Thermal correlation of the spin-½ transverse-field Ising model on the dual bow-tie lattice with two types of bond at T = 8

The infinite dual bow-tie lattice has sites A, B and C in each cell (x,y). With a bare letter meaning cell 0, the bonds of type 1 are the translates of A–B, A–B(1,0), B–C and B–C(−1,0); those of type 2 are the translates of A–C(0,−1). Each site has Pauli matrices X, Y, Z, and H is the sum of XᵢXⱼ over bonds of type 1, −(1/2) XᵢXⱼ over bonds of type 2 and −2 Zᵢ over sites. Bound ⟨X₁X₂⟩, where spin 1 is on A and spin 2 is on B, in any equilibrium state at temperature T = 8 that has all of H's symmetries.

Bounds are rounded outwards (lower ones down, upper ones up), unless marked "about". Gaps come from the printed numbers.

In equilibrium no local operator a can lower the free energy, which gives the energy–entropy balance ⟨a†[H,a]⟩/T ≥ ⟨a†a⟩ ln(⟨a†a⟩/⟨aa†⟩). The right side is convex, and so at least its tangent (1 + t)⟨a†a⟩ − c⟨aa†⟩ whenever c ≥ eᵗ.

Number the nearby sites 3 = B(1,0), 4 = C(0,−1), 5 = A(−1,0), 6 = C, 7 = C(−1,0). Then [H, X₁] = −4iY₁ and [H, Z₁] = −2iY₁X₂ − 2iY₁X₃ + iY₁X₄, and so on. Symmetry, with complex conjugation, reduces the averages needed below to m₁ = ⟨X₁X₂⟩, m₂ = ⟨Z₂⟩, m₃ = ⟨Z₁⟩, m₄ = ⟨X₁X₄⟩, m₅ = ⟨X₂X₃⟩, m₆ = ⟨X₂X₄⟩, m₇ = ⟨Y₁Y₂⟩, m₈ = ⟨Z₁X₂X₃⟩ and m₉ = ⟨Z₁X₂X₄⟩. Each inequality is scaled to whole numbers.

For a lower bound:
a = −iY₁X₂ + Z₁ has ⟨a†a⟩ = 2 − 2m₁, ⟨aa†⟩ = 2 + 2m₁ and ⟨a†[H,a]⟩ = 4 − 8m₁ + 4m₂ + 4m₃ + 2m₄ + 4m₅ − 2m₆, and with t = 1, c = 11/4 gives 8 + 34m₁ + 2m₂ + 2m₃ + m₄ + 2m₅ − m₆ ≥ 0.
a = X₁ − iY₁ + Z₁X₂ has ⟨a†a⟩ = 3 − 2m₁ + 2m₃, ⟨aa†⟩ = 3 + 2m₁ − 2m₃ and ⟨a†[H,a]⟩ = 12 − 12m₁ + 4m₂ + 10m₃ + 2m₄ + 4m₅ − 2m₆ − 4m₇ + 2m₈ − m₉, and with t = 1, c = 11/4 gives 30 + 64m₁ + 4m₂ − 66m₃ + 2m₄ + 4m₅ − 2m₆ − 4m₇ + 2m₈ − m₉ ≥ 0.
Added with weights 29, 1, these make 262 + 1050m₁ + 62m₂ − 8m₃ + 31m₄ + 62m₅ − 31m₆ − 4m₇ + 2m₈ − m₉ ≥ 0. As no m exceeds 1 in size, m₁ ≥ −463/1050, about −0.441.

For an upper bound:
a = Z₂ has ⟨a†a⟩ = 1, ⟨aa†⟩ = 1 and ⟨a†[H,a]⟩ = −8m₁, and with t = 0, c = 1 gives −m₁ ≥ 0.
So m₁ ≤ 0.

Imposing this for every a on k connected sites, at 12 equally spaced t up to ±0.6875, with stationarity and positive density matrices on k + 1 sites, is a semidefinite program. Gaps are relative to the size of the last interval's midpoint, −0.125.
k | shapes of k sites | unknown averages | m₁ ≥ | m₁ ≤ | gap | time
1 | 2 | 8 | −0.989 | 0.002 | 793% | 0.5 s
2 | 2 | 50 | −0.228 | −0.067 | 129% | 0.3 s
3 | 5 | 340 | −0.152 | −0.098 | 43% | 8 s

At k = 3, the range is [−0.791, 0.791] without the balance inequalities, [−0.275, −0.096] with only the negative t, [−0.156, −0.083] with only the positive t, and [−0.157, −0.097] with four t up to ±0.5625. Leaving out stationarity gives [−0.164, −0.088]. At other temperatures, with the t spaced to suit, it is [−0.033, −0.029] at T = 32, [−0.069, −0.056] at T = 16, [−0.349, −0.144] at T = 4 and [−0.575, −0.170] at T = 2.